Zero-range trimers of one atom each of ¹³³Cs, ²³Na and ⁶Li

One atom each of ¹³³Cs, ²³Na and ⁶Li are at rest in the continuum, with orbital angular momentum L = 0. Units are such that ħ²/2m = 6/133, 6/23 and 1. The ¹³³Cs–⁶Li and ²³Na–⁶Li pairs alone have zero-range s-wave forces, which act only while the third particle's wave number q is below Λ = 1. The scattering length is a₁ = −20, −200, −1000, ∞, 1000, 100 or 40 for the first, with a₂ = 200. Enclose the trimers' energies E = −B.

Bounds and ranges are rounded outwards (lower ends down, upper ends up), with λ and each entry of Schur's maximum rounded up. Percentage excesses come from the printed bounds.

Counting levels. Below the dimer threshold, the number of levels under −B equals the number of eigenvalues above 1 of the Skorniakov–Ter-Martirosian kernel K(q, q′) on 0 < q < Λ (Birman–Schwinger). With k = ħ²/2m, a pair ij and its spectator l have kinetic energy κp² + νq², where κ = kᵢ + kⱼ and ν = kₗ + kᵢkⱼ/κ, and d(q) is the pair's inverse scattering amplitude. Passing a particle k from a pair κ to a pair κ′ contributes w/(π sin φ) times the Legendre function Q₀(z) = artanh(1/z), where sin φ = k/√(κκ′) and w counts the exchanges:
¹³³Cs–⁶Li has κ = 139/133 and ν ≈ 0.3040, so d₁(q) = √(0.2909q² + (133/139)B) − 1/a₁;
²³Na–⁶Li has κ = 29/23 and ν ≈ 0.2520, so d₂(q) = √(0.1999q² + (23/29)B) − 1/a₂;
w = 1 and sin φ ≈ 0.8711 give K₁₂ ≈ 0.3654 Q₀[((29/23)q² + (139/133)q′² + B)/(2qq′)]/√(d₁(q) d₂(q′)).
K is symmetric, and its other blocks vanish. These decimals are rounded, and everything is calculated from the unrounded κ, ν and sin φ.

Scale invariance. At B = 1/a = 0 and without the cut-off, each block multiplies q^(is − 1/2) by 2w sinh(φs)/[s sin 2φ cosh(πs/2)], with q measured in units of √κ. At s = 0 these form the matrix [0, 2.4721; 2.4721, 0], whose top eigenvalue is at most λ = 2.473. It falls to 1 at s₀ ∈ [1.15051, 1.15052], so when every a is infinite there is an Efimov tower, with energy ratios tending to exp(2π/s₀) ≈ 235.4. Since Q₀ is positive and falls as B grows, Schur's test rules out levels below −B if d(q) ≥ λq√(ν/κ) for all q < Λ. Take a₁ = 40, where the threshold is at B ≈ 0.0006532. The worst q is Λ, so B ≤ max of κ(λΛ√(ν/κ) + 1/a)² − νΛ², that is of 1.63 and 1.31.

Sharper tests. A trace of K² or K⁴ below 1 also excludes levels. For two-sided bounds, K is interpolated at n Gauss points on each of about 7 panels (more at shallower depths). Analyticity bounds the error in the Hilbert–Schmidt norm by a δ ∝ 3⁻ⁿ, and no eigenvalue moves by more. For the lowest level:
test | B ≥ | B ≤ | its excess over the best lower bound | time
Schur's test | – | 1.63 | 5910% | <0.01 s
tr K² < 1 | – | 0.0758 | 179% | 0.07 s
tr K⁴ < 1 | – | 0.0467 | 72% | 0.07 s
n = 7, δ ≈ 0.14 | 0.0080 | 0.050 | 84% | 0.1 s
n = 10, δ ≈ 0.0050 | 0.0265 | 0.0278 | 2.5% | 0.1 s
n = 14, δ ≈ 6.2×10⁻⁵ | 0.027114 | 0.027130 | 0.030% | 0.1 s
n = 19, δ ≈ 2.6×10⁻⁷ | 0.02712197 | 0.02712209 | 0.00044% | 0.2 s
At that level K's largest eigenvalues in size are about 1.000, −1.000, 0.237, −0.237 and −0.068; all but the 1 are slack in the traces. As the depth below threshold shrinks, the three highest eigenvalues rise (uncertified; the trace runs over all, unrounded):
depth | first | second | third | tr K²
3 | 0.0351 | 0.00030 | 3.9×10⁻⁶ | 0.002459
0.3 | 0.3245 | 0.0275 | 0.00329 | 0.2121
0.03 | 0.9644 | 0.2203 | 0.0616 | 1.966
0.003 | 1.550 | 0.5692 | 0.2210 | 5.574
0.0003 | 1.992 | 0.9192 | 0.4102 | 10.07
3×10⁻⁶ | 2.376 | 1.186 | 0.5543 | 14.92
3×10⁻⁸ | 2.429 | 1.217 | 0.5703 | 15.63

The spectrum, with n = 19 (14 for the last column) and up to five levels. Depths are measured from the threshold.
a₁ | threshold B | depths of the levels | any other is shallower than
−20 | 3.152×10⁻⁵ | [0.01556, 0.01557] | 3×10⁻⁹
−200 | 3.152×10⁻⁵ | [0.02198, 0.02199]; [8.382×10⁻⁵, 8.383×10⁻⁵] | 3×10⁻⁹
−1000 | 3.152×10⁻⁵ | [0.02262, 0.02263]; [0.0001225, 0.0001226] | 3×10⁻⁹
∞ | 3.152×10⁻⁵ | [0.02279, 0.02280]; [0.0001339, 0.0001341] | 3×10⁻⁹
1000 | 3.152×10⁻⁵ | [0.02295, 0.02296]; [0.0001461, 0.0001462] | 3×10⁻⁹
100 | 0.0001045 | [0.02437, 0.02438]; [0.0002229, 0.0002230] | 1×10⁻⁸
40 | 0.0006532 | [0.02646, 0.02647]; [0.0001448, 0.0001449] | 7×10⁻⁸